Stability against breakup of α p̄ π⁻ μ⁻

Four point charges move in continuous three-dimensional space, with H = Σ pᵢ²/2mᵢ + Σᵢ<ⱼ qᵢqⱼ/rᵢⱼ and ħ = 1. Particles 1 to 4 are α, p̄, π⁻, μ⁻, with charges +2, −1, −1, −1 and masses 35.28, 8.88, 1.321, 1 in muon masses, so that energies are in muonic hartree. Only Coulomb forces act, and nothing decays. E is the bottom of the spectrum, at zero total momentum. Labels such as 12 name groups of particles. Is there a bound state, and by how much?

All bounds are rounded outwards (lower ones down, upper ones up). Percentages come from the printed numbers and, except the first trial function's, are rounded down.

By the HVZ theorem the continuum starts at the lowest breakup into two fragments. A trial energy proves binding only against lower bounds on those. A fragment with no attraction counts as 0, and a pair with attraction −g/r and ν = 1/mᵢ + 1/mⱼ has −g²/(2ν). Triples are bounded below by a verified local energy (Barta) or by their pairs. Upper bounds come from Gaussians or from their own breakups. Rounded outwards:
12 (α p̄): g = 2, ν = 1/35.28 + 1/8.88, energy [−14.18870, −14.18869]
13 (α π⁻): g = 2, ν = 1/35.28 + 1/1.321, energy [−2.54665, −2.54664]
14 (α μ⁻): g = 2, ν = 1/35.28 + 1, energy [−1.94488, −1.94487]
123 (α p̄ π⁻): [−14.87824, −14.84902], at least 4.6% below its pair 12
124 (α p̄ μ⁻): [−14.71280, −14.68604], at least 3.5% below its pair 12
134 (α π⁻ μ⁻): [−3.29742, −3.29160], at least 29% below its pair 13

The breakups are:
fragments | their charges | energy
123 + 4 | 0, −1 | [−14.87824, −14.84902]
124 + 3 | 0, −1 | [−14.71280, −14.68604]
12 + 34 | +1, −2 | [−14.18870, −14.18869]
134 + 2 | 0, −1 | [−3.29742, −3.29160]
13 + 24 | +1, −2 | [−2.54665, −2.54664]
14 + 23 | +1, −2 | [−1.94488, −1.94487]
234 + 1 | −3, +2 | 0
The lowest is 123 + 4.

A first trial function is exp(−Σ aᵢⱼrᵢⱼ²), with a₁₂ = 57, a₁₃ = 0.47, a₁₄ = 0.0072 and the rest zero. Its kinetic energy is (3/2)Σaν ≈ (3/2)(57 × 0.1410 + 0.47 × 0.7853 + 0.0072 × 1.028) ≈ 12.62. Each ⟨1/r⟩ is √(8/(πΩ)), where Ω is the pair's resistance in a network of conductances aᵢⱼ: Ω₁₂ = 0.01754, Ω₁₃ = 2.128, Ω₁₄ = 138.9, Ω₂₃ = 2.145, Ω₂₄ = 138.9, Ω₃₄ = 141.0. The potential energy is −2 × 12.05 − 2 × 1.094 − 2 × 0.1354 + 1.090 + 0.1354 + 0.1344 ≈ −25.20. The total, about −12.58, is 15% short of −14.87824.

Sums of such Gaussians, with every aᵢⱼ locally optimized as a random search adds terms, under a growing cap on their widths, give in ball arithmetic the upper bounds U. Margins are relative, and rounded down.
Gaussians | U | margin below −14.87824 | below −14.84902 (no proof) | seconds
1 | −12.578 | −15.5% | −15.3% | 0.07
3 | −14.640 | −1.61% | −1.41% | 0.2
8 | −14.812 | −0.446% | −0.250% | 0.7
20 | −14.84505 | −0.224% | −0.0268% | 1.5
60 | −14.84770 | −0.206% | −0.00889% | 3.1
200 | −14.84885 | −0.198% | −0.00115% | 12
With one Gaussian, this search didn't improve on the function above.

The best U stays 1.7×10⁻⁴ above the fragments' upper bound, with ⟨r₃₄⟩ = 59 in the last trial state. So no binding is found, though these bounds don't exclude it. A separate splitting of H into triples gives E ≥ −14.916, so the binding energy is at most 0.0670.